Bottom of the lowest band, from local energies, in a one-dimensional lattice with a centre of inversion

A particle in the infinite continuum has H = −∇² + V, where

V = 0.8 C₁ − 0.4 C₂ + 0.3 C₃
C₁ = cos x
C₂ = cos 2x
C₃ = cos 4x

Here x is the position times the lattice's wave number b, and energies are in units of ħ²b²/2m. Bound the least energy E₀, which is measured from V's mean.

Bounds are rounded outwards (lower ones down, upper ones up). Percentages come from the printed numbers.

Term by term V ≥ −(0.8×1 + 0.4×1 + 0.3×1) = −1.5, and subdividing the cell proves V ≥ v = −1.05. To improve on E₀ ≥ −1.05, write H = (∇ + ∇S)†·(∇ + ∇S) + ε, with S real and periodic. Here ε = V + ∇²S − |∇S|² is the local energy of exp(−S). The first term is nonnegative and annihilates exp(−S), so min ε ≤ E₀ ≤ max ε (Barta).

Build S from C₁, C₂ and C₃. Each symmetrized wave C below has −∇²C = tC, so its coefficient in ∇Cᵢ·∇Cⱼ is that in CᵢCⱼ times (tᵢ + tⱼ − t)/2.

wave | t | size at most
C₁ | 1 | 1
C₂ | 4 | 1
C₃ | 16 | 1
C₄ = cos 3x | 9 | 1
C₅ = cos 5x | 25 | 1
C₆ = cos 6x | 36 | 1
C₇ = cos 8x | 64 | 1

C₁² = 1/2 + (1/2) C₂, so |∇C₁|² = 1/2 − (1/2) C₂
C₁C₂ = (1/2) C₁ + (1/2) C₄, so ∇C₁·∇C₂ = C₁ − C₄
C₁C₃ = (1/2) C₄ + (1/2) C₅, so ∇C₁·∇C₃ = 2 C₄ − 2 C₅
C₂² = 1/2 + (1/2) C₃, so |∇C₂|² = 2 − 2 C₃
C₂C₃ = (1/2) C₂ + (1/2) C₆, so ∇C₂·∇C₃ = 4 C₂ − 4 C₆
C₃² = 1/2 + (1/2) C₇, so |∇C₃|² = 8 − 8 C₇

For S = s₁C₁ + s₂C₂ + s₃C₃, ε has mean −0.5 s₁² − 2 s₂² − 8 s₃², and its terms include C₁ times 0.8 − s₁ − 2 s₁s₂, C₂ times −0.4 − 4 s₂ + 0.5 s₁² − 8 s₂s₃ and C₃ times 0.3 − 16 s₃ + 2 s₂².

The coefficients 0.8, −0.1 and 0.01875 would make ∇²S cancel V. Tuned for a term-by-term estimate, S = 0.82 C₁ − 0.015 C₂ + 0.019 C₃ gives
ε = −0.339538 + 0.0046 C₁ − 0.00152 C₂ − 0.00355 C₃ − 0.08692 C₄ + 0.06232 C₅ − 0.00228 C₆ + 0.002888 C₇.
The waves add up to at most 0.1641 in size, so E₀ ≥ −0.504.

Tuned for the true minimum, S = 0.77 C₁ − 0.003 C₂ + 0.016 C₃ gives
ε = −0.298516 + 0.03462 C₁ − 0.091166 C₂ + 0.044018 C₃ − 0.0539 C₄ + 0.04928 C₅ − 0.000384 C₆ + 0.002048 C₇.
At x = π, ε ≈ −0.374, and subdivision proves −0.380 ≤ ε ≤ −0.10 everywhere.

Since min ε is concave in S, it can be maximized numerically, and then proved by subdivision. The listed waves join S in order of their terms' sizes in the last ε above. The shortfall is measured from the upper end of −0.33764168 ≤ E₀ ≤ −0.33764167, which Ritz's method and a Schur complement give in 56 fully symmetric functions (the ground state is positive, so it has that symmetry).

waves in S | rounded coefficients of C₁, C₂, C₃ | E₀ ≥ | relative shortfall | time
C₁, C₂ and C₃ | 0.77, −0.003, 0.016 | −0.377 | 12% | 9 ms
+ C₄, C₅ | 0.81, −0.014, 0.016 | −0.3438 | 1.8% | 19 ms
+ C₆, C₇ | 0.82, −0.011, 0.017 | −0.33820 | 0.17% | 21 ms
+ 7 more from the previous row's ε | 0.82, −0.011, 0.017 | −0.33764193 | 7.7×10⁻⁵% | 19 ms

Second-order perturbation theory gives −0.8²×(1/2)/1 − 0.4²×(1/2)/4 − 0.3²×(1/2)/16 ≈ −0.3428, which is provably too low, by about 1.5% of |E₀|.

Scale V by λ, and compare the first row's bound and relative shortfall with those of the Schur complement on the 5 functions of least t, which lowers λV among the rest to a floor proved afresh for each λ. Barta's bounds use the unrounded coefficients.

λ | E₀ at most | floor of λV | rounded coefficients in S | Barta | Schur
0.25 | −0.022531047 | −0.261 | 0.20, −0.017, 0.005 | −0.0322 (43%) | −0.022531061 (6.2×10⁻⁵%)
1 | −0.33764167 | −1.05 | 0.77, −0.003, 0.016 | −0.377 (12%) | −0.3376500 (0.0025%)
4 | −2.71304 | −4.18 | 2.1, 0.13, 0.04 | −2.748 (1.3%) | −2.71392 (0.032%)
16 | −13.779 | −16.7 | 4.1, 0.32, 0.13 | −13.847 (0.49%) | −13.810 (0.22%)

The Schur bound is the higher at each of these depths.